Conditions for an energy difference from 2-RDM bounds: 8 electrons in 8 orbitals of maleic anhydride

Maleic anhydride (C₄H₂O₃, SMILES O=C1C=CC(=O)O1, with its heavy atoms numbered from the left). Bond lengths in Å: O1–C2, C5–O6 1.19; C3–C4 1.33; C4–C5 1.49. We keep 8 electrons in 8 localized RHF/6-31G orbitals, and freeze the other 42. Filled in the mean field: 1 = σ(C4–C5), 2 = π(O1–C2), 3 = π(C5–O6), 4 = π(C3–C4). Empty: 5 = π*(C3–C4), 6 = π*(O1–C2), 7 = π*(C5–O6), 8 = σ*(C4–C5).

H = Σ h_pq E_pq + ½ Σ (pq|rs)(E_pq E_rs − δ_qr E_ps), where E_pq = a_p†a_q + b_p†b_q, and a and b annihilate up and down electrons. Our bounds are for this finite model, defined by these rounded integrals, with h_pq = h_qp, (pq|rs) = (qp|rs) = (rs|pq) and all others zero. Repulsion integrals under 15 were replaced by their mean field. All energies are in millihartree.
h11 = −3417, h22 = −2228, h33 = −2577, h44 = −2508, h55 = −2218, h66 = −1937, h77 = −2362, h88 = −2384, h18 = 43, h23 = 16, h24 = −20, h25 = −36, h26 = 104, h27 = 20, h34 = −111, h35 = −12, h36 = −20, h37 = −206, h45 = 184, h46 = −7, h47 = −75, h56 = 84, h57 = 37, h67 = −35
(11|11) = 714, (11|22) = 181, (11|33) = 356, (11|44) = 378, (11|55) = 395, (11|66) = 218, (11|77) = 445, (11|88) = 646, (22|22) = 581, (22|33) = 145, (22|44) = 210, (22|55) = 210, (22|66) = 516, (22|77) = 168, (22|88) = 179, (33|33) = 581, (33|44) = 210, (33|55) = 210, (33|66) = 168, (33|77) = 516, (33|88) = 359, (44|44) = 435, (44|55) = 455, (44|66) = 250, (44|77) = 250, (44|88) = 378, (55|55) = 501, (55|66) = 249, (55|77) = 249, (55|88) = 401, (66|66) = 544, (66|77) = 201, (66|88) = 215, (77|77) = 544, (77|88) = 443, (88|88) = 633
(14|14) = 21, (15|15) = 20, (17|17) = 30, (18|18) = 153, (26|26) = 155, (37|37) = 155, (45|45) = 134, (46|46) = 15, (47|47) = 15, (58|58) = 19, (78|78) = 27
(11|18) = −18, (11|24) = −16, (11|25) = 24, (11|26) = −37, (11|34) = 29, (11|37) = 98, (11|45) = −101, (11|46) = 21, (11|47) = 20, (11|57) = 24, (22|25) = −38, (22|26) = 96, (22|27) = 23, (22|36) = 22, (22|37) = 22, (22|45) = 31, (22|46) = −41, (33|18) = −73, (33|26) = −22, (33|27) = −22, (33|35) = 38, (33|36) = −23, (33|37) = −96, (33|45) = −31, (33|47) = 41, (44|18) = 60, (44|25) = 21, (44|26) = −41, (44|35) = −21, (44|37) = 41, (44|46) = 31, (44|47) = −31, (55|18) = 80, (55|25) = 24, (55|26) = −38, (55|35) = −24, (55|37) = 38, (55|46) = 37, (55|47) = −37, (66|24) = 24, (66|25) = −28, (66|27) = 15, (66|36) = 21, (66|37) = 29, (66|45) = 38, (66|46) = −47, (77|18) = −101, (77|26) = −29, (77|27) = −21, (77|34) = 24, (77|35) = 28, (77|36) = −15, (77|45) = −38, (77|47) = 47, (88|24) = −16, (88|25) = 24, (88|26) = −35, (88|34) = 25, (88|37) = 86, (88|45) = −102, (88|46) = 23, (88|57) = 29
(13|17) = 19, (13|78) = −17, (14|15) = −19, (14|58) = −17, (15|58) = 18, (17|38) = −15, (17|78) = −26, (18|37) = −34, (18|45) = −38, (18|47) = −33, (24|26) = −16, (24|45) = 15, (26|56) = −16, (34|37) = 16, (34|45) = −15, (37|57) = 16, (45|56) = 25, (45|57) = −25

Let Δ be the energy of the lowest doublet with 9 electrons less that of the lowest singlet with 8, which is the energy of attaching an electron within these orbitals. The difference of two lower bounds only estimates Δ. A rigorous window takes each lower bound against the other state's upper bound, so its width is the sum of the two gaps. Which conditions narrow it? The variational 2-RDM (two-electron reduced density matrix) lower bound, or bootstrap, is a semidefinite program. Its unknowns are the one- and two-body moments (expectation values), and it minimizes ⟨H⟩ under conditions that the true state meets. The moments that it finds, the minimizer, need not be those of any state. They can be taken real, and averaged over spin rotations and the changes of orbitals' signs that leave H unchanged. For an open shell, averaging over rotations makes the program smaller but the bound weaker. We start with the sum rules ⟨N⟩ = 8, ⟨E_pq N⟩ = 8⟨E_pq⟩ and ⟨S²⟩ = 0 for the singlet, or ⟨N⟩ = 9, ⟨E_pq N⟩ = 9⟨E_pq⟩ and ⟨S²⟩ = ¾ for the doublet, and with ⟨O†O⟩ ≥ 0 for every O that removes two electrons (the P condition), adds two (Q) or moves one (G). At each step we try further conditions, going on to larger ones, up to a limit, if none gains much. We shortlist them by their results, and from that list keep for both states the cheapest that narrows the window at least nine tenths as much as the best. Where a cost differs between the states we give the larger.

For orbital 1, say, α1 = a1†a1, β1 = b1†b1, α1′ = 1 − α1, n1 = E11, m1 = 2 − n1, q1 = n1 − 1, S1 is its spin, and z1, s1 and d1 project on zero, single and double occupation. Numbers are computed in floating point unless they are called proved. Proved bounds are rounded outwards. Unproved energies and gains can be off by 1 in their last digit, as we round them so that they add up. Working uses the printed numbers, an expectation value given without working uses the unrounded moments, and a 0 may be a small number rounded.

The upper bounds come from trial states. Their main configurations are given as the number of electrons in each orbital, with their weights rounded down.
With 8 electrons, the lowest singlet eigenvector is at −13370.025, with 22220000 89.2%, 22202000 3.3%, 20220200 2.7%, 22020020 2.6%, 02220002 0.46%, 21220100 0.14%.
With 9 electrons, the lowest doublet eigenvector is at −13305.067, with 22221000 46.0%, 22220010 25.1%, 22220100 21.7%, 20221200 0.85%, 22021020 0.81%, 22211010 0.55%.
They put Δ at 64.958.

Step 1. P, Q and G leave gaps of 7.582 and 21.979. So the difference of the two lower bounds has an error of −14.397, and the window on Δ has width 29.561.

We look at the singlet. We show a few of the moments, rounded, in units of 10⁻⁴. We mostly pick ones that differ a lot from the trial state's, or that a test below depends on.
moment | meaning | trial state | minimizer
z1 | σ(C4–C5) empty | 56 | 81
m1m2 | holes in σ(C4–C5) times holes in π(O1–C2) | 9 | 250
m1n6 | holes in σ(C4–C5) times electrons in π*(O1–C2) | 9 | 256
m2n8 | holes in π(O1–C2) times electrons in σ*(C4–C5) | 9 | 232
S1·S8 | spin correlation of σ(C4–C5) and σ*(C4–C5) | −21 | −36
E81² | a pair from σ(C4–C5) to σ*(C4–C5) | −1440 | −1570
E81E74 | electrons from σ(C4–C5) to σ*(C4–C5) and from π(C3–C4) to π*(C5–O6) | 660 | 1076
Against the trial state, the minimizer changes the terms of H that move no electrons by +14.55. Among the others, it saves most on moving two electrons from σ(C4–C5) and π(C3–C4) to π*(C5–O6) and σ*(C4–C5) (−2.74), then a pair from σ(C4–C5) to σ*(C4–C5) (−2.00), then a pair from π(C5–O6) to π*(C5–O6) (−1.71).
With K = n5 + n6 + n7 + n8 electrons excited, ⟨K(K − 1)⟩/⟨K⟩ would be 1 for double excitations alone. It is 1.13 in the trial state and 1.97 in the minimizer, whose excitations come in larger bunches.

To find the numbered tests, we scan thousands of simple inequalities at the minimizer, and pick a few that it breaks, favouring short ones with a large estimated gain.

(1) W = 2 S1·S8 + S1·S3 vanishes unless σ(C4–C5) has an unpaired electron. If only orbital 8 has one too, W ≥ −3/2, and if only 3 has, W ≥ −¾. If both have, W is ¾ in the quartet and −¾ ± ½√3 in the doublets. So, rounding down, W ≥ −(13/8) s1.
⟨(13/8) s1 + 2 S1·S8 + S1·S3⟩ = (13/8)(42) + 2(−36) + (−16) = −19.75, which is impossible. The trial state gives 13.1.

We look at the doublet. The unit is now 10⁻³.
moment | meaning | trial state | minimizer
q5 | excess electrons in π*(C3–C4) | −478 | −487
m4n6 | holes in π(C3–C4) times electrons in π*(O1–C2) | 17 | 60
m4q5 | holes in π(C3–C4) times excess electrons in π*(C3–C4) | 19 | 46
n6n7 | electrons in π*(O1–C2) times electrons in π*(C5–O6) | 25 | 69
E54² | a pair from π(C3–C4) to π*(C3–C4) | −139 | −214
Against the trial state, the minimizer changes the terms of H that move no electrons by +23.39. Among the others, it saves most on moving a pair from π(C3–C4) to π*(C3–C4) (−9.97), then a pair from π(C5–O6) to π*(C5–O6) (−5.18), then a pair from π(O1–C2) to π*(O1–C2) (−5.10).

(2) X = m4 − q5, or 3 less the electrons in π(C3–C4) and π*(C3–C4), takes integer values, so X² ≥ X.
⟨X⟩ = ⟨m4 − q5⟩ = 56 − (−487) = 543
⟨X²⟩ = ⟨1 + m4 + 2 z4 − s5 − 2 m4q5⟩ = 1000 + 56 + 2(24) − 476 − 2(46) = 536
⟨½X(X − 1)⟩ = ½(536) − ½(543) = −3.5, which is impossible. The trial state gives 2.5. Mixing in 3.5/6 ≈ 58% of the trial state would repair it, so alone it can close at most that much of the gap.

(3) An odd number of electrons in σ(C4–C5), π(C3–C4) and σ*(C4–C5) leaves a net spin. With Y = m1 − m4 + 2 q5 − n8 + 1 and T = S1 − S4 + S8, Y + 2Tz is odd, so its square is at least 1, and averaging over rotations gives 3Y² + 4T² ≥ 3.
⟨Y²⟩ = ⟨5 + 3 m1 − m4 + 4 q5 − n8 + 2 z1 + 2 z4 − 4 s5 + 2 d8 − 2 m1m4 + 4 m1q5 − 2 m1n8 − 4 m4q5 + 2 m4n8 − 4 q5n8⟩ = 5000 + 3(25) − 56 + 4(−487) − 26 + 2(9) + 2(24) − 4(476) + 2(8) − 2(27) + 4(6) − 2(41) − 4(46) + 2(25) − 4(5) = 957
⟨T²⟩ = ⟨¾ s1 + ¾ s4 + ¾ s8 − 2 S1·S4 + 2 S1·S8 − 2 S4·S8⟩ = ¾(8) + ¾(8) + ¾(10) − 2(0) + 2(−7) − 2(0) = 5.5
⟨3Y² + 4T² − 3⟩ = 3(957) + 4(5.5) − 3000 = −107, which is impossible. The trial state gives 57. So alone it can close at most 107/164 ≈ 65% of the gap.

Erdahl's T1 condition is ⟨O†O + OO†⟩ ≥ 0 for any sum O of products of three annihilators. The three-body terms cancel. T2 is like T1, but for products of a creator followed by two annihilators. T2′ extends T2 by letting each of its two squares add its own single annihilators, on any of the same orbitals, to O. Braces limit O to some orbitals. Three sets in braces give the orbitals for each of O's three factors. Doublet or quartet limits O to that spin. We can ask that a few orbitals have a positive reduced density matrix, with only the electron numbers and spins that the other orbitals can complete. Its higher moments are new unknowns, shared with any other condition on those orbitals.
A condition's cost is its number of Lagrange multipliers: one for an equation or inequality, and r(r + 1)/2 for each spin block with r rows, which makes 6304 for P, Q and G. Its gain is the rise in the bound when we add it and solve again.
To search for good orbitals for a type of condition, we estimate the gains of many choices for one state, solve with up to three of the most promising, and list the best for that state. Other candidates may just take the orbitals of a numbered test. In all we solve with 16 conditions, and list 11.
condition | cost | singlet's gain | doublet's gain | error | width
(3) alone | 1 | 0.000 | 0.169 | −14.228 | 29.392
(2) alone | 1 | 0.000 | 0.084 | −14.313 | 29.477
(2) for every choice of orbitals | 28 | 0.000 | 0.213 | −14.184 | 29.348
density matrix of {1,3,8} | 105 | 0.457 | 0.498 | −14.356 | 28.606
quartet T2 on {4,5,6,7} | 300 | 0.400 | 1.915 | −12.882 | 27.246
(1) for every choice of orbitals | 336 | 0.104 | 0.014 | −14.487 | 29.443
T2 on {4,5,6}†{4,5}{4,5,6} | 345 | 0.149 | 0.983 | −13.563 | 28.429
T1 on {2,4,7}{2,5,6}{4,5,6,7} | 721 | 0.879 | 4.512 | −10.764 | 24.170
density matrix of {1,4,5,8} | 945 | 0.839 | 1.772 | −13.464 | 26.950
T2 on {3,4,5,6,7}†{3,4}{5,7} | 1030 | 0.604 | 0.949 | −14.052 | 28.008
T2′ on {4,5,6,7}†{4,5,6}{4,5,6} | 1068 | 0.317 | 2.028 | −12.686 | 27.216
We keep T1 on {2,4,7}{2,5,6}{4,5,6,7}, and the gaps become 6.703 and 17.467.

Step 2. The doublet has the larger gap. The unit is now 10⁻⁴.
moment | meaning | trial state | minimizer
z1 | σ(C4–C5) empty | 51 | 88
m1n6 | holes in σ(C4–C5) times electrons in π*(O1–C2) | 42 | 343
m1n8 | holes in σ(C4–C5) times electrons in σ*(C4–C5) | 274 | 413
m3m4 | holes in π(C5–O6) times holes in π(C3–C4) | 8 | 370
E73² | a pair from π(C5–O6) to π*(C5–O6) | −1905 | −2288

The negative eigenvalues of the whole T1 matrix, over spin orbitals, add up to −3373 in those units, with most weight on products of the orbitals 378 (4%), 457 (4%), 458 (4%) and 158 (4%). Those of T2 add up to −19578, led by 3†47 (2%), 3†45 (2%), 4†15 (1%) and 4†37 (1%).

(4) An odd number of electrons in σ(C4–C5), π*(C3–C4) and σ*(C4–C5) leaves a net spin. With Y = m1 − q5 − n8 and T = S1 − S5 + S8, Y + 2Tz is odd, so 3Y² + 4T² ≥ 3.
⟨Y²⟩ = ⟨1 + m1 + n8 + 2 z1 − s5 + 2 d8 − 2 m1q5 − 2 m1n8 + 2 q5n8⟩ = 10000 + 256 + 255 + 2(88) − 4792 + 2(74) − 2(51) − 2(413) + 2(28) = 5171
⟨T²⟩ = ⟨¾ s1 + ¾ s5 + ¾ s8 − 2 S1·S5 + 2 S1·S8 − 2 S5·S8⟩ = ¾(79) + ¾(4792) + ¾(107) − 2(13) + 2(−68) − 2(13) = 3545.5
⟨3Y² + 4T² − 3⟩ = 3(5171) + 4(3545.5) − 30000 = −305, which is impossible. The trial state gives 137. So alone it can close at most 305/442 ≈ 69% of the gap.

(5) This tests the amplitude for moving two electrons from σ(C4–C5) and π*(C5–O6) to π(C5–O6) and σ*(C4–C5) with the T2 operators u = b1†a1a8, v = b3†a1a7 and w = b7†a1a7, writing (u,v) for ⟨u†v + vu†⟩.
(u,u) = ⟨α1β1′α8 + α1′β1α8′⟩ = ⟨½ m1 − z1 + ⅔ S1·S8⟩ = ½(256) − 88 + ⅔(−68) ≈ −5.3, which is already impossible
(v,v) = ⟨α1β3′α7 + α1′β3α7′⟩ = ⟨½ m1 − ¼ m1m3 − ¼ m1n7 + ¼ m3n7 + ⅓ S1·S3 + ⅓ S1·S7 + ⅓ S3·S7⟩ = ½(256) − ¼(211) − ¼(273) + ¼(820) + ⅓(−7) + ⅓(15) + ⅓(−15) ≈ 210
(w,w) = ⟨α1α7β7′ + α1′α7′β7⟩ = ⟨½ n7 − d7 + ⅔ S1·S7⟩ = ½(3208) − 184 + ⅔(15) = 1430
(u,v) = ⟨−a8†b3†b1a7⟩ = ⟨−⅓ E31E87 − ⅙ E81E37⟩ = −⅓(159) − ⅙(−57) = −43.5
(u,w) = ⟨−a8†b7†b1a7⟩ = ⟨−⅙ E81n7 − ⅓ E71E87⟩ = −⅙(424) − ⅓(70) = −94
(v,w) = ⟨b7†b3α1′ − b7†b3α7⟩ = ⟨−½ E73n7 + ⅓ E73m1 − ⅙ E71E13⟩ = −½(243) + ⅓(−2) − ⅙(−4) = −121.5
For O = 13u + 3v + w, (O,O) = 169(−5.3) + 9(210) + 1430 + 78(−43.5) + 26(−94) + 6(−121.5) ≈ −4142, which is impossible. The trial state gives 1191.

We solve with 19 conditions, and list 11. From a long list like this one we also drop some at random, but never the best of all for that state.
condition | cost | singlet's gain | doublet's gain | error | width
(4) alone | 1 | 0.003 | 0.104 | −10.663 | 24.063
(5) with any coefficients | 6 | 0.845 | 0.529 | −11.080 | 22.796
(4) for every choice of orbitals | 168 | 0.091 | 0.178 | −10.677 | 23.901
quartet T2 on {1,3,7,8} | 300 | 1.831 | 1.156 | −11.439 | 21.183
T2′ on {4,5,6,7}†{4}{5,7} | 336 | 0.015 | 0.290 | −10.489 | 23.865
density matrix of {1,3,7,8} | 945 | 2.282 | 2.743 | −10.303 | 19.145
T2′ on {1,3,8}†{7,8}{1,3,7,8} | 1110 | 1.798 | 1.501 | −11.061 | 20.871
T1 on {3,4,8}{1,5,7,8}{1,5,7,8} | 1110 | 2.316 | 2.653 | −10.427 | 19.201
density matrices of {1,3,7,8} and {4,5,6,7} | 1890 | 2.813 | 6.764 | −6.813 | 14.593
T2′ on {3,4,5,7}†{3,5,7}{3,4,5,7} | 2646 | 0.880 | 2.645 | −8.999 | 20.645
T1 on {1,3,4,5,7,8} | 2695 | 3.934 | 5.827 | −8.871 | 14.409
We keep the density matrices of {1,3,7,8} and {4,5,6,7}, and the gaps become 3.890 and 10.703.

Step 3. The doublet has the larger gap.
moment | meaning | trial state | minimizer
m1n8 | holes in σ(C4–C5) times electrons in σ*(C4–C5) | 274 | 361
m3m4 | holes in π(C5–O6) times holes in π(C3–C4) | 8 | 187
n6n8 | electrons in π*(O1–C2) times electrons in σ*(C4–C5) | 40 | 247
E81 | an electron from σ(C4–C5) to σ*(C4–C5) | −54 | −47
E73² | a pair from π(C5–O6) to π*(C5–O6) | −1905 | −2110

(6) An odd number of electrons in σ(C4–C5), π*(O1–C2) and σ*(C4–C5) leaves a net spin. With Y = m1 + n6 − n8 − 1 and T = S1 − S6 + S8, Y + 2Tz is odd, so 3Y² + 4T² ≥ 3.
⟨Y²⟩ = ⟨1 − m1 − n6 + 3 n8 + 2 z1 + 2 d6 + 2 d8 + 2 m1n6 − 2 m1n8 − 2 n6n8⟩ = 10000 − 246 − 2859 + 3(235) + 2(70) + 2(184) + 2(65) + 2(230) − 2(361) − 2(247) = 7482
⟨T²⟩ = ⟨¾ s1 + ¾ s6 + ¾ s8 − 2 S1·S6 + 2 S1·S8 − 2 S6·S8⟩ = ¾(105) + ¾(2491) + ¾(105) − 2(22) + 2(−64) − 2(29) ≈ 1796
⟨3Y² + 4T² − 3⟩ = 3(7482) + 4(1796) − 30000 = −370, which is impossible. The trial state gives 89.

We solve with 18 conditions, and list 10.
condition | cost | singlet's gain | doublet's gain | error | width
density matrix of {3,5,7} | 105 | 0.228 | 0.519 | −6.522 | 13.846
density matrix of {1,6,8} | 105 | 0.000 | 0.122 | −6.691 | 14.471
(6) for every choice of orbitals | 168 | 0.000 | 0.063 | −6.750 | 14.530
quartet T2 on {3,4,5,7} | 300 | 0.464 | 0.320 | −6.957 | 13.809
T2 on {3,4,5,6,7}†{3,5}{3,7} | 750 | 0.044 | 0.202 | −6.655 | 14.347
density matrix of {3,4,5,7} | 945 | 1.070 | 2.382 | −5.501 | 11.141
T2′ on {2,3,4,5,6,7}†{3}{3,4,5,6,7} | 2511 | 0.368 | 0.562 | −6.619 | 13.663
T1 on {1,3,4,8}{1,4,5,7,8}{3,4,5,7,8} | 2556 | 1.408 | 2.195 | −6.026 | 10.990
T2 on {2,3,4,5,7}†{3,5,7}{2,5,6,7} | 6085 | 0.151 | 0.859 | −6.105 | 13.583
T1 on {1,3,4,5,6,7,8} | 6958 | 1.774 | 2.963 | −5.624 | 9.856
We keep T1 on {1,3,4,5,6,7,8}, and the gaps become 2.116 and 7.740.

In one more step we find no promising test that differs much from the earlier ones. We solve with 8 conditions, but the one that we would keep narrows the window by only 14%. We stop without it.

For comparison, P, Q and G would leave 1.738 and 8.276 with all of T1 at a cost of 15792, or 0.136 and 1.730 with all of T2′ at a cost of 164856.

For the member of the multiplet with Sz = S, which S₊ annihilates, instead of the average over rotations, P, Q and G alone would cost 18200 and leave an energy gap of 11.140 for the doublet.

For the conditions that we kept, the Lagrange multipliers write H as a constant plus terms with nonnegative expectation values (a sum-of-squares certificate, too long to print). Rounding them and the trial states, checking in exact arithmetic and rounding the result outwards proves −13372.142 ≤ E(singlet) ≤ −13370.025 and −13312.807 ≤ E(doublet) ≤ −13305.066.
So 57.218 ≤ Δ ≤ 67.076.